The monomer–dimer gas on the ruby lattice

The infinite ruby lattice has sites A to F in each cell (r₁,r₂). The bonds are A–B, A–C, A–D(−1,0), A–E(0,−1), B–C, B–D, B–F(0,−1), C–E, C–F(−1,0), D–E, D–F, E–F and their translates, where a bare letter means cell 0. Dimers cover bonds, no two sharing a site, with activity z = 1. Bound the pressure p = lim (ln Z)/N per site.

Bounds are rounded outwards (lower ones down, upper ones up). Gaps and percentages come from the printed numbers.

By Heilmann–Lieb the matching polynomial's roots are real, with squares x ≤ 4(4 − 1) = 12. So p is the mean of g(x) = ½ ln(1 + x), whose derivatives alternate in sign. By Godsil, ⟨xᵏ⟩ counts closed walks of length 2k on the tree of self-avoiding paths.

From any site, the paths of 1, 2, … steps number 4, 12, 34, 94, 252, and the closed walks of 2, 4, … steps 4, 4² + 4×3 = 28, 4³ + 2×4×12 + 4×3² + 34 = 230, then 2040 and 18924.
With two rings of 3 bonds per cell, the mean first departs from that on the tree of all non-reversing paths at k = 3: 232 − 6×2/6 = 230.

For k = 0, 1, …, the moments mₖ = ⟨xᵏ⟩ begin 1, 4, 28, 230, 2040, 18924, 180778, 1763108. The means of (12 − x)xᵏ begin 8, 20, 106, 720, 5556, 46310.

A Gauss, Radau or Lobatto rule replaces the spectrum by a few weighted nodes with the same moments up to order K, fixing none, one or both ends of x's range as nodes. The others are the roots of a polynomial that is orthogonal under the weight which vanishes at those ends. The rule integrates a Hermite interpolant of g, whose remainder has one sign, so rules with a node at 0 give lower bounds and the others upper bounds.
K = 1: Lobatto gives (2/3) g(0) + (1/3) g(12), so p ≥ 0.427.
   Gauss gives g(4), so p ≤ 0.805.
K = 2: Radau gives (3/7) g(0) + (4/7) g(7), so p ≥ 0.594.
   Radau gives (16/19) g(5/2) + (3/19) g(12) ≈ 0.5275 + 0.2025, so p ≤ 0.730.
K = 3: Lobatto gives (56/159) g(0) + 0.5632 g(53/10) + (17/201) g(12) ≈ 0 + 0.518 + 0.108, so p ≥ 0.626.
   Gauss, from the roots of 6x² − 59x + 68, gives (27/43) g(4/3) + (16/43) g(17/2) ≈ 0.266 + 0.419, so p ≤ 0.685.
K = 4: Radau, from the roots of 34x² − 430x + 1055, gives (287/1055) g(0) + 0.46477 g(3.3306) + 0.2632 g(9.316) ≈ 0 + 0.3406 + 0.3071, so p ≥ 0.647.
   Radau, from the roots of 16x² − 130x + 113, gives 0.54804 g((65 − √2417)/16) + 0.40412 g((65 + √2417)/16) + (41/857) g(12) ≈ 0.189 + 0.424 + 0.061, so p ≤ 0.674.
K = 5: Lobatto, from the roots of 791x² − 8700x + 17634, gives 0.2406 g(0) + 0.4287 g(2.680) + 0.3035 g(8.319) + 0.02723 g(12) ≈ 0 + 0.2793 + 0.3387 + 0.0349, so p ≥ 0.652.
   Gauss, from the roots of 287x³ − 4412x² + 16598x − 8866, gives 0.4435 g(0.6378) + 0.3574 g(4.950) + 0.1991 g(9.785) ≈ 0.109 + 0.319 + 0.237, so p ≤ 0.665.
K = 6: Radau, from the roots of 4433x³ − 80666x² + 414692x − 525379, gives 0.2011 g(0) + 0.3631 g(1.889) + 0.2797 g(6.219) + 0.1561 g(10.09) ≈ 0 + 0.1926 + 0.2764 + 0.1878, so p ≥ 0.6568.
   Radau, from the roots of 25459x³ − 350140x² + 1137316x − 495245, gives 0.40060 g(0.51364) + 0.344773 g(4.18074) + 0.238918 g(9.05871) + 0.01571 g(12) ≈ 0.08303 + 0.28357 + 0.27576 + 0.02015, so p ≤ 0.6626.

Gaps are relative to the last row's midpoint, p ≈ 0.659, and some odd K are skipped.
K | p ≥ | p ≤ | gap/p
6 | 0.6568 | 0.6626 | 0.88%
7 | 0.6578 | 0.6607 | 0.44%
8 | 0.6587 | 0.6602 | 0.23%
10 | 0.65927 | 0.65962 | 0.053%
12 | 0.659387 | 0.659477 | 0.014%
14 | 0.659416 | 0.659441 | 0.0038%
16 | 0.6594244 | 0.6594308 | 0.00097%
These rules and 16 exact moments took 1 s. The Mayer series begins 2 − 7 + 115/3 − 255 ≈ −221.7, with growing terms. Over a range of z, K = 8 gives:
z | p ≥ | p ≤
1/4 | 0.299697 | 0.299707
1/2 | 0.45918 | 0.45935
1 | 0.6587 | 0.6602
2 | 0.8916 | 0.8982
4 | 1.148 | 1.169
10 | 1.511 | 1.567

The covered share of the sites is ρ = ⟨zx/(1 + zx)⟩. Its derivatives in x alternate too, and the rules without the top node are Padé approximants. These are the first few.
ρ ≤ 4z/(1 + 4z) = 0.8000
ρ ≥ 4z/(1 + 7z) = 0.5000
ρ ≤ (24z + 68z²)/(6 + 59z + 68z²) ≤ 0.6918
ρ ≥ (136z + 768z²)/(34 + 430z + 1055z²) ≥ 0.5951
ρ ≤ (1148z + 9612z² + 8866z³)/(287 + 4412z + 16598z² + 8866z³) ≤ 0.6507
K = 16 gives 0.631401 ≤ ρ ≤ 0.631465. The Bethe approximation, which ignores rings, gives p ≈ 0.6614, and that lies 0.30% of p above the upper bound. As z → ∞, the upper rule for ½⟨ln x⟩ puts the entropy of close-packed dimers at most 0.3118 per site, where the Brègman–Kahn–Lovász bound ln(4!)/8 is 0.3973.